Density-matrix bounds for singlet BeB⁺ as the orbital space grows

The bond length is set to 2.21 Å. H(M) is the Coulomb Hamiltonian of 4 electrons in the 2 highest filled orbitals of restricted Hartree–Fock/cc-pVTZ and the first M − 2 of their MP2 natural virtual orbitals, with 2 inner orbitals (2 a₁) kept full. This finite model is defined by its integrals in double precision, and its lower bounds say nothing about the continuum.

Orbitals (C2v labels; main atomic weights; outer means beyond the valence shells):
1 (a₁): σ; B 2s 79%, Be 2s 15%
2 (a₁): σ; Be 2s 44%, B 2p 36%
3 (a₁): σ*; B 2p 50%, Be 2s 37%
4 (b₁), 5 (b₂): B 2pπ
6 (b₁), 7 (b₂): Be 2pπ
8 (a₁): σ*; Be 2p 69%, B 2p 9%, non-valence 20%
9 (a₁): outer B sσ
10 (b₁), 11 (b₂): outer B dπ
12 (a₁), 13 (a₁): outer σ
14 (a₁), 15 (a₂): outer B dδ

E(M) is its lowest singlet eigenvalue, in millihartree (mEh) from the Hartree–Fock determinant Φ, at −38.8569 hartree. How tight are the lower bounds at M = 3, 5, 7, 8, 11, 12 and 15, and does a bound for one space hold in the next?

Energy bounds are rounded outwards (lower ones down, upper ones up), and the tabulated MP2, CCSD and CCSD(T) energies towards E. The gaps and percentages that follow come from the printed numbers, and are rounded up where marked ≤.

⟨H⟩ is linear in the one- and two-electron density matrices (the moments), so its minimum under conditions that every state obeys is a lower bound, here certified in interval arithmetic. The minimizing moments are called the optimum. With annihilators a, occupations n = a†a and their total N, ⟨B†B⟩ ≥ 0 for any linear combination B of monomials aa (D), a†a† (Q) or a†a (G). For aaa (T1) or a†aa (T2), the three-electron terms cancel in ⟨B†B + BB†⟩ ≥ 0. The moments are spin-invariant, and obey the sum rules ⟨X(N − 4)⟩ = ⟨XS_z⟩ = 0 for X = 1 or a†a.

The MP2 occupations of orbitals 3 to 15 are 0.045, 0.017, 0.017, 0.011, 0.011, 0.0085, 0.0038, 0.0021, 0.0021, 0.0019, 0.0010, 0.00055, 0.00055. Full CI gives the trial states Ψ, which are numerically exact.
M | determinants | totally symmetric singlet functions | distinct moments | E ≤
3 | C(3,2)² = 9 | 6 | 33 | −31.0050
5 | C(5,2)² = 100 | 19 | 76 | −64.6443
7 | C(7,2)² = 441 | 60 | 209 | −84.659
8 | C(8,2)² = 784 | 104 | 352 | −92.916
11 | C(11,2)² = 3,025 | 347 | 1,111 | −106.604
12 | C(12,2)² = 4,356 | 504 | 1,599 | −111.404
15 | C(15,2)² = 11,025 | 1,185 | 3,687 | −114.34

Lower bounds, each with its gap over the correlation energy −E(M) and its seconds (– was not run):
M | DQ | DQG | DQG+T1 | DQG+T1+T2
3 | −31.0051 (≤ 0.00033%, 0.01) | −31.0051 (≤ 0.00033%, 0.02) | −31.0051 (≤ 0.00033%, 0.02) | −31.0051 (≤ 0.00033%, 0.03)
5 | −110.4 (71%, 0.02) | −67.58 (4.5%, 0.04) | −65.683 (1.6%, 0.06) | −64.6547 (0.016%, 0.2)
7 | −189.3 (124%, 0.04) | −93.74 (11%, 0.09) | −91.66 (8.3%, 0.2) | −84.898 (0.28%, 0.9)
8 | −223.2 (140%, 0.09) | −103.01 (11%, 0.1) | −101.41 (9.1%, 0.3) | −93.236 (0.34%, 2.3)
11 | −245.3 (130%, 1) | −114.71 (7.6%, 1.4) | −113.96 (6.9%, 3.1) | −106.995 (0.37%, 33)
12 | −254.0 (128%, 2.1) | −119.51 (7.3%, 3.0) | −118.80 (6.6%, 7.0) | −111.793 (0.35%, 81)
15 | −260.2 (128%, 16) | −122.04 (6.7%, 19) | −121.35 (6.1%, 52) | –
At M = 3 there are only two holes, for which Q is exact.

At M = 5 (moments are uncertified), the DQG optimum violates T1, for example on orbitals 1, 2 [σ] and 3 [σ*]. Take B₁ = a₂↓a₂↑a₁↑, B₂ = a₃↓a₃↑a₁↑ and B₃ = a₃↓a₃↑a₂↑ (braces are anticommutators).
rounded mean of | Ψ | DQG
{B₁†, B₁} = n₁↑n₂↑n₂↓ + (1−n₁↑)(1−n₂↑)(1−n₂↓) = 1 − n₁↑ − n₂↑ − n₂↓ + n₁↑n₂↑ + n₁↑n₂↓ + n₂↑n₂↓ | 0.8759 | 0.8754
{B₂†, B₂} = n₁↑n₃↑n₃↓ + (1−n₁↑)(1−n₃↑)(1−n₃↓) | 0.1008 | 0.0956
{B₃†, B₃} = n₂↑n₃↑n₃↓ + (1−n₂↑)(1−n₃↑)(1−n₃↓) | 0.0226 | 0.0288
{B₁†, B₂} = [n₁↑ + (1−n₁↑)]a†₂↑a†₂↓a₃↓a₃↑ = a†₂↑a†₂↓a₃↓a₃↑ | −0.2464 | −0.2423
{B₁†, B₃} = −[n₂↑ + (1−n₂↑)]a†₁↑a†₂↓a₃↓a₃↑ = −a†₁↑a†₂↓a₃↓a₃↑ | 0.0139 | 0.0113
{B₂†, B₃} = [n₃↑n₃↓ − (1−n₃↑)(1−n₃↓)]a†₁↑a₂↑ = −(1 − n₃↑ − n₃↓)a†₁↑a₂↑ | −0.0298 | −0.0339
For B = B₁ + 4B₂ + 4B₃, the last column gives ⟨B†B + BB†⟩ = 0.8754 + 16×0.0956 + 16×0.0288 − 8×0.2423 + 8×0.0113 − 32×0.0339 = −0.0670, against 0.0367 in Ψ. Alone, this 3×3 block gives E ≥ −67.48, closing 3.4% of the gap.

At M = 5, the DQG optimum violates T2, for example on orbitals 2 [σ] and 3 [σ*]. Take B₁ = a†₂↓a₃↑a₂↑ and B₂ = a†₃↓a₃↑a₂↑.
rounded mean of | Ψ | DQG
{B₁†, B₁} = n₂↑(1−n₂↓)n₃↑ + (1−n₂↑)n₂↓(1−n₃↑) = n₂↓ − n₂↑n₂↓ + n₂↑n₃↑ − n₂↓n₃↑ | 0.0112 | 0.0094
{B₂†, B₂} = n₂↑n₃↑(1−n₃↓) + (1−n₂↑)(1−n₃↑)n₃↓ | 0.0007 | 0.0009
{B₁†, B₂} = −[n₂↑n₃↑ − (1−n₂↑)(1−n₃↑)]a†₃↓a₂↓ = (1 − n₂↑ − n₃↑)a†₃↓a₂↓ | 0.0006 | 0.0057
In the last column the cross term's size exceeds the Cauchy–Schwarz limit √(0.0094×0.0009) = 0.0029. For B = B₁ − 2B₂, ⟨B†B + BB†⟩ = 0.0094 + 4×0.0009 − 4×0.0057 = −0.0098, against 0.0116 in Ψ. Alone, this 2×2 block gives E ≥ −67.51, closing 2.4% of the gap.

At M = 7, the DQG optimum violates T2, for example on orbitals 1, 2 [σ] and 3 [σ*]. Take B₁ = a†₂↓a₃↑a₂↑ and B₂ = a†₃↓a₃↑a₁↑.
rounded mean of | Ψ | DQG
{B₁†, B₁} = n₂↑(1−n₂↓)n₃↑ + (1−n₂↑)n₂↓(1−n₃↑) = n₂↓ − n₂↑n₂↓ + n₂↑n₃↑ − n₂↓n₃↑ | 0.0172 | 0.0208
{B₂†, B₂} = n₁↑n₃↑(1−n₃↓) + (1−n₁↑)(1−n₃↑)n₃↓ | 0.0001 | 0.0016
{B₁†, B₂} = −[n₃↑ + (1−n₃↑)]a†₂↑a†₃↓a₂↓a₁↑ = −a†₂↑a†₃↓a₂↓a₁↑ | 0.0003 | 0.0106
In the last column the cross term's size exceeds the Cauchy–Schwarz limit √(0.0208×0.0016) = 0.0058. For B = B₁ − 2B₂, ⟨B†B + BB†⟩ = 0.0208 + 4×0.0016 − 4×0.0106 = −0.0152, against 0.0164 in Ψ. Alone, this 2×2 block gives E ≥ −93.52, closing 2.4% of the gap.

At M = 11, the DQG optimum violates T2, for example on orbitals 1, 2 [σ] and 3 [σ*]. Take B₁ = a†₁↓a₃↑a₂↑, B₂ = a†₂↓a₃↑a₂↑ and B₃ = a†₃↓a₃↑a₁↑.
rounded mean of | Ψ | DQG
{B₁†, B₁} = (1−n₁↓)n₂↑n₃↑ + n₁↓(1−n₂↑)(1−n₃↑) = n₁↓ − n₁↓n₂↑ − n₁↓n₃↑ + n₂↑n₃↑ | 0.0279 | 0.0341
{B₂†, B₂} = n₂↑(1−n₂↓)n₃↑ + (1−n₂↑)n₂↓(1−n₃↑) | 0.0198 | 0.0179
{B₃†, B₃} = n₁↑n₃↑(1−n₃↓) + (1−n₁↑)(1−n₃↑)n₃↓ | 0.0029 | 0.0035
{B₁†, B₂} = −[n₂↑n₃↑ − (1−n₂↑)(1−n₃↑)]a†₂↓a₁↓ = (1 − n₂↑ − n₃↑)a†₂↓a₁↓ | 0.0010 | −0.0016
{B₁†, B₃} = −[n₃↑ + (1−n₃↑)]a†₂↑a†₃↓a₁↓a₁↑ = −a†₂↑a†₃↓a₁↓a₁↑ | −0.0022 | −0.0096
{B₂†, B₃} = −[n₃↑ + (1−n₃↑)]a†₂↑a†₃↓a₂↓a₁↑ = −a†₂↑a†₃↓a₂↓a₁↑ | −0.0002 | 0.0079
For B = B₁ − B₂ + 3B₃, the last column gives ⟨B†B + BB†⟩ = 0.0341 + 0.0179 + 9×0.0035 + 2×0.0016 − 6×0.0096 − 6×0.0079 = −0.0183, against 0.0598 in Ψ. Alone, this 3×3 block gives E ≥ −114.67, closing 0.5% of the gap.

The best bounds enclose the fall in E at each step. The last two columns name the first trial state that lies below the smaller space's lower bound.
step | at least | at most | undercuts DQG | undercuts DQ
3 → 5 | −31.0051 − (−64.6443) = 33.6392 | −31.0050 − (−64.6547) = 33.6497 | M = 5 | M = 5
5 → 7 | −64.6547 − (−84.659) = 20.0043 | −64.6443 − (−84.898) = 20.2537 | M = 7 | M = 12
7 → 8 | −84.898 − (−92.916) = 8.018 | −84.659 − (−93.236) = 8.577 | M = 11 | none here
8 → 11 | −93.236 − (−106.604) = 13.368 | −92.916 − (−106.995) = 14.079 | M = 11 | none here
11 → 12 | −106.995 − (−111.404) = 4.409 | −106.604 − (−111.793) = 5.189 | none here | none here
12 → 15 | −111.793 − (−114.34) = 2.547 | −111.404 − (−121.35) = 9.946 | none here | none here
So a bound does not carry over: the best one for M = 3, 5, 7, 8, 11 or 12 is provably false in the next space.

Floating-point approximations, and the side of E(M) on which the bounds put them:
M | MP2 | CCSD | CCSD(T)
3 | −15.4 above | −31.0050 undecided | −31.0050 undecided
5 | −32.4 above | −64.39 above | −64.42 above
7 | −46.8 above | −83.95 above | −84.17 above
8 | −54.8 above | −91.79 above | −92.26 above
11 | −65.7 above | −104.0 above | −105.75 above
12 | −68.6 above | −108.3 above | −110.48 above
15 | −71.6 above | −110.6 above | −113.33 above
With all 56 virtual orbitals, MP2 gives −81.0.